TE gap above band 4 of a rectangular photonic crystal of round holes, with plane group pg

Light in the plane of an infinite crystal obeys −∇·(∇H/ε) = (2πν)² H, for the field perpendicular to the plane, where ν is 1 over the vacuum wavelength. The cell is spanned by perpendicular vectors of lengths 1 and 0.8. With centres in fractional coordinates, ε = 1 in discs of radius 0.16 centred at (0.2, 0.3) and (0.8, 0.8); ε = 1 in discs of radius 0.11 centred at (0.35, 3/4) and (0.65, 1/4); and ε = 12 elsewhere. Bound max ν₄(k) and min ν₅(k) over the Brillouin zone.

Bounds, including that on |k|, are rounded outwards (lower ones down, upper ones up). So are the percentages that bound gap/midgap, which come from the printed bounds on ν.

Wave vectors are listed in the reciprocal basis, so exp(2πi G·r) is periodic for integers G = (h, j), and |G|² = h² + 1.5625j². The discs fill f = 2×π×0.16²/0.8 ≈ 0.2011 and 2×π×0.11²/0.8 ≈ 0.09503 of the cell. So 1/ε has mean 0.3548 and Fourier coefficients (11/12) × Σ f F S, where F = 2J₁(x)/x at x = 2π|G| × radius, and S is the mean of exp(−2πi G·r) over the centres. These are the first few, with each entry calculated from unrounded values:

G | G² | x | F | S | coefficient
(1, 0) | 1 | 1.01, 0.69 | 0.879, 0.941 | 0.309, −0.588 | 0.0018
(0, 1) | 1.5625 | 1.26, 0.86 | 0.815, 0.910 | 0, 0 | 0
(1, 1) | 2.5625 | 1.61, 1.11 | 0.709, 0.855 | −0.905 + 0.294i, 0.809 | −0.0580 + 0.0384i
(2, 0) | 4 | 2.01, 1.38 | 0.573, 0.779 | −0.809, −0.309 | −0.1064
(2, 1) | 5.5625 | 2.37, 1.63 | 0.444, 0.703 | −0.559 + 0.182i, −0.951 | −0.1040 + 0.0149i
(0, 2) | 6.25 | 2.51, 1.73 | 0.393, 0.670 | −0.809 + 0.588i, −1 | −0.1170 + 0.0426i
(1, 2) | 7.25 | 2.71, 1.86 | 0.325, 0.625 | −0.25 + 0.182i, 0.588 | 0.0171 + 0.0109i

Write [g] for a function's matrix in the kept plane waves. Ritz's method, with [1/ε], gives upper bounds. By Cauchy–Schwarz, multiplication by a positive g is at least the operator that is [1/g]⁻¹ on those waves and 0 on the rest. Apply that to g = 1/ε − 1/c, with a constant c > 12. The omitted waves then decouple and see ε = c. So replacing [1/ε] by 1/c + [1/g]⁻¹ gives lower bounds, so long as each omitted wave has |k + G|² ≥ cν².

Symmetry and time reversal leave 1/4 of the zone, a quadrilateral with corners Γ = (0, 0), X = (1/2, 0), Y = (0, 1/2) and S = (1/2, 1/2). There |k| ≤ 0.8004, so c = (least omitted |G| − 0.8004)²/0.61², rounded down, serves up to ν = 0.61. The usual inverse rule, [ε]⁻¹, is the limit c → ∞, which has no such guarantee. Where a coarse search puts the edges:

waves | next G² | c | ν₄ at (3/8, 0) | ν₅ at Y | ν₅ by the inverse rule | time
21 | 9 | 13 | [0.405, 0.613] | [0.363, 0.753] | 0.476 | 4 ms
59 | 25 | 47.3 | [0.442, 0.501] | [0.484, 0.596] | 0.493 | 8 ms
199 | 80.5625 | 179 | [0.446, 0.465] | [0.497, 0.543] | 0.498 | 83 ms
603 | 239.0625 | 577 | [0.447, 0.458] | [0.499, 0.524] | 0.500 | 1.8 s

With 603 waves, the symmetry points and corners have:

k | vacuum ν² | ν₄ | ν₅
Γ | 0, 1 (×2), 25/16 (×2) | [0.404, 0.420] | [0.537, 0.563]
X | 1/4 (×2), 29/16 (×4) | [0.442, 0.454] | [0.545, 0.567]
Y | 0.39 (×2), 1.39 (×4) | [0.384, 0.394] | [0.499, 0.524]
S | 0.64 (×4), 2.64 (×4) | [0.315, 0.328] | [0.572, 0.593]

The quadratic form is convex in k. So on a triangle, the top Ritz value in the centre's four lowest states is greatest at a corner, and bounds ν₄ from above. Five triangles give ν₄ ≤ 0.517:

corners | its ν there
Γ, Y, (1/4, 1/4) | 0.479, 0.457, 0.453
Γ, X, (1/4, 1/4) | 0.476, 0.517, 0.459
(1/4, 1/4), Y, S | 0.446, 0.448, 0.367
(1/4, 1/4), X, (1/2, 1/4) | 0.447, 0.494, 0.411
(1/4, 1/4), (1/2, 1/4), S | 0.449, 0.407, 0.347

For ν₅, take the lower-bound form, replace it by its tangent in k at the centre, and add a large penalty, of rank four, on its own four lowest states there. The least eigenvalue is then at most ν₅², and concave in k, so it's least at a corner. Five triangles give ν₅ ≥ 0.460:

corners | its ν there
Γ, (0, 1/4), (1/4, 1/4) | 0.511, 0.513, 0.482
Γ, X, (1/4, 1/4) | 0.515, 0.512, 0.501
(0, 1/4), Y, (1/4, 1/4) | 0.509, 0.474, 0.503
(1/4, 1/4), Y, S | 0.505, 0.460, 0.555
(1/4, 1/4), X, S | 0.503, 0.505, 0.550

Now bisect the worst cell repeatedly, each half keeping its parent's bound if that is better.

triangles | max ν₄ ≤ | min ν₅ ≥ | gap/midgap ≥ | time
2 + 2 | 0.562 | 0.448 | not proved | 2.1 s
5 + 5 | 0.517 | 0.460 | not proved | 6.8 s
20 + 20 | 0.463 | 0.498 | 7.2% | 29 s
80 + 80 | 0.458 | 0.499 | 8.5% | 130 s

So 0.458 < ν < 0.499 has no TE mode. Conversely ν₄ ≥ 0.447 at (3/8, 0) and ν₅ ≤ 0.524 at Y, which encloses both edges and limits the ratio to 15.9%. Before rounding, the cutoff's uncertainty in those two levels makes up nearly all of the enclosures' combined width. Those two Ritz states hold 94% and 81% of their electric energy where ε = 12.

TM modes fill this gap: band 5 runs from below 0.426 at Y to above 0.517 at S and band 7 runs from below 0.511 at Γ to above 0.594 at Y.

With 293 waves and other sizes:

radius | max ν₄ | min ν₅
0.145, 0.095 | [0.432, 0.444] | [0.459, 0.492]
0.155, 0.105 | [0.441, 0.456] | [0.484, 0.520]
0.165, 0.115 | [0.448, 0.471] | [0.511, 0.551]
0.175, 0.125 | [0.463, 0.490] | [0.543, 0.588]

Raising ε anywhere lowers every frequency, so 0.471 < ν < 0.484 stays free of TE modes even if each radius errs independently by up to 0.005.